Temple and Schur bounds for Cu₃Mn as a centred triangle

Site 1 is Mn²⁺ (s = 5/2); sites 2, 3, 4 are Cu²⁺ (s = 1/2). H = Σ J Sᵢ·Sⱼ over 6 bonds (model values, cm⁻¹):
J = 11 on 1–2
J = 10 on 1–3, 1–4, 2–3
J = 9 on 2–4, 3–4
Bound E(S), the lowest energy of total spin S, and find the ground state's spin.

Bounds are rounded outwards (lower ones down, upper ones up), and the squared elements w and the terms of Schur's sum are rounded up. Errors and differences come from the printed numbers.

With S(…) summing spins, H is H₀ = 11 S₁·S₂ + 9 S₃·S₄ + 10 S(1,2)·S(3,4) plus V = −S₂·S₄. If S(1,2) and S(3,4) have spins a and b, H₀ has Kambe's levels ε = 0.5 a(a+1) − 0.5 b(b+1) + 5 S(S+1) − 59. Also −S₂·S₄ ≥ −(1/2)×(1/2) = −0.25.

By Weyl, a sector's nth level is at least its nth ε − 0.25; ρ is this bound for n = 2. Its first Kambe state has ⟨H⟩ = η ≥ E, where each bond of V adds J × projection factors × the dot product of the groups it joins. V's squared elements w to other states follow from 6j symbols, and only nonzero ones are listed. Temple gives E ≥ η − Σw/(ρ − η) if η < ρ. The Schur complement gives E ≥ L if L < ρ and Σ w/(ε − 0.25 − L) ≤ η − L.

S = 2, 3 multiplets: (a, b) = (2, 1) at ε = −27, (2, 0) at −26, (3, 1) at −24.
  η = −27 − 1×(−1/6)×(1/2)×(−1) = −325/12, between −27.083334 and −27.083333, and ρ = −26.25.
  To (2, 0) at −26: w < 0.041667
  To (3, 1) at −24: w < 0.097223
  Temple: E ≥ −27.083334 − 0.13889/0.833333 ≥ −27.2501.
  Schur: L = −27.1624 works, as 0.041667/0.9124 + 0.097223/2.9124 ≤ 0.045668 + 0.033383 = 0.079051 ≤ 0.079066.

S = 1, 1 multiplet: (a, b) = (2, 1) at ε = −47.
  η = −47 − 1×(−1/6)×(1/2)×(−3) = −47.25, which is E.

Diagonalization certifies −27.13767 ≤ E(2) ≤ −27.13766. Errors from that upper end, relative to η − E ≈ −27.083333 + 27.13766 = 0.054327, with Schur and Ritz keeping the lowest Kambe states exactly:
  Weyl: ≥ −27.25 (207%)
  Temple: ≥ −27.2501 (207%)
  1 state: ≥ −27.1624 (46%), ≤ −27.083333 (100%)
  2 states: ≥ −27.1413 (6.7%), ≤ −27.1205 (32%)
Second-order perturbation theory, −27.083333 − 0.041667/1 − 0.097223/3 ≈ −27.1574, is too low by 36% of η − E.

For other spins Weyl gives E(3) ≥ 2.75 from (2, 1), E(4) ≥ 45.75 from (3, 1). So S = 1 is lowest, by between −27.13767 + 47.25 = 20.11233 and −27.13766 + 47.25 = 20.11234 cm⁻¹.